Consistent marginals for the spin-(3/2, ½, ½, 3/2) Heisenberg chain with bond pattern J, J, J′, J′

Each cell n ∈ ℤ has spins aₙ, bₙ, cₙ and dₙ of lengths 3/2, ½, ½ and 3/2 (ħ = 1), and

H = Σₙ [aₙ·bₙ + bₙ·cₙ + 0.5 (cₙ·dₙ + dₙ·aₙ₊₁)].

Bound the ground-state energy per cell, e, by requiring a cluster's density matrix to look translation invariant.

Gaps and percentages come from the printed, rounded numbers.

On the consecutive sites c₁, d₁, a₂, b₂, c₂, d₂ (written c₁…d₂), sharing each term equally among its copies gives

K = a₂·b₂ + b₂·c₂ + (1/4) (c₁·d₁ + c₂·d₂) + (1/2) d₁·a₂,

whose translates add up to H. The lowest sectors of K begin at −3.173 for total spin 0 (8 multiplets), −3.610733 for 1 (21) and −3.361 for 2 (25). So e ≥ −3.61074 (bounds are verified and rounded outwards). Averaged over translations, the true state has the same reduced density matrix (marginal) on c₁d₁ and c₂d₂, and minimizing ⟨K⟩ under that condition raises the bound to −3.60439. To see what matters, each row below requires one more operator to have the same mean on all its copies in the cluster. Each was picked for its gain and simplicity, from up to 13 tried at that step.

operator | copies' means in the previous optimal density matrix | e ≥ | part of the full gain so far
cₙ·dₙ | −1.17, −1.07 | −3.60439 | 100%

The multipliers of these conditions add terms that cancel between translates. Rounded, they give the certificate

K′ = a₂·b₂ + b₂·c₂ + 0.15 c₁·d₁ + 0.35 c₂·d₂ + 0.5 d₁·a₂.

The lowest sectors of K′ begin at −3.271 for total spin 0, −3.604593 for 1 and −3.420 for 2. So e ≥ −3.60460. The last row's −3.60439 uses the multipliers before rounding, in a separate certificate.

Matrix-product states of bond dimension χ give e ≤ −3.355 (χ = 2), −3.538 (χ = 4), −3.566 (χ = 8) and −3.567 (χ = 16 to 32). The best product state found has −2.500, so the correlation energy is about 1.067. The table's three lower bounds impose no condition, equal means for the terms of H, and equal marginals. The gap from the third to −3.567 is given relative to the correlation energy.

best cluster tried of each length | states | no condition | terms of H | marginals | gap | time
d₁…d₂ | 256 | −3.624 | −3.624 | −3.624 | 5.3% | 0.1 s
c₁…d₂ | 512 | −3.61074 | −3.60439 | −3.60439 | 3.5% | 0.3 s
d₁…b₃ | 2048 | −3.639 | −3.593 | −3.592 | 2.3% | 0.9 s
a₁…d₂ | 4096 | −3.617 | −3.594 | −3.592 | 2.3% | 2 s
c₁…c₃ | 8192 | −3.616 | −3.580 | −3.579 | 1.1% | 7 s

Hence −3.579 ≤ e ≤ −3.567. The lower bound comes from the marginals on c₁…c₃, by a separate certificate that is not printed. On c₁…c₃, operators outside H close 8% of the gap left at −3.580.

uncertified mean | optimum on 6 spins | on 9 | trial state
aₙ·bₙ | −1.124 | −1.146 | −1.161
bₙ·cₙ | −0.287 | −0.264 | −0.234
cₙ·dₙ | −1.110 | −1.110 | −1.130
dₙ·aₙ₊₁ | −3.277 | −3.228 | −3.213

The optimum has entropy 1.58 bits on c₁…d₂ but 2.00 on c₁d₁, a drop that no translation-invariant state can have. On c₁…c₃ the drop is 0.50 bits.

With coefficient g on O = cₙ·dₙ + dₙ·aₙ₊₁, equal marginals within c₁…c₃ and freshly optimized trial states with χ ≤ 16 give:

g | e ≥ | e ≤ | product state | gap | ⟨O⟩ at the optimum | in the trial state
0.25 | −2.508 | −2.495 | −1.750 | 1.7% | −4.207 | −4.203
0.5 | −3.579 | −3.567 | −2.500 | 1.1% | −4.338 | −4.343
0.75 | −4.671 | −4.660 | −3.250 | 0.78% | −4.395 | −4.398
1 | −5.7737 | −5.7640 | −4.0000 | 0.55% | −4.426 | −4.427
1.5 | −7.9955 | −7.9862 | −5.5000 | 0.37% | −4.457 | −4.457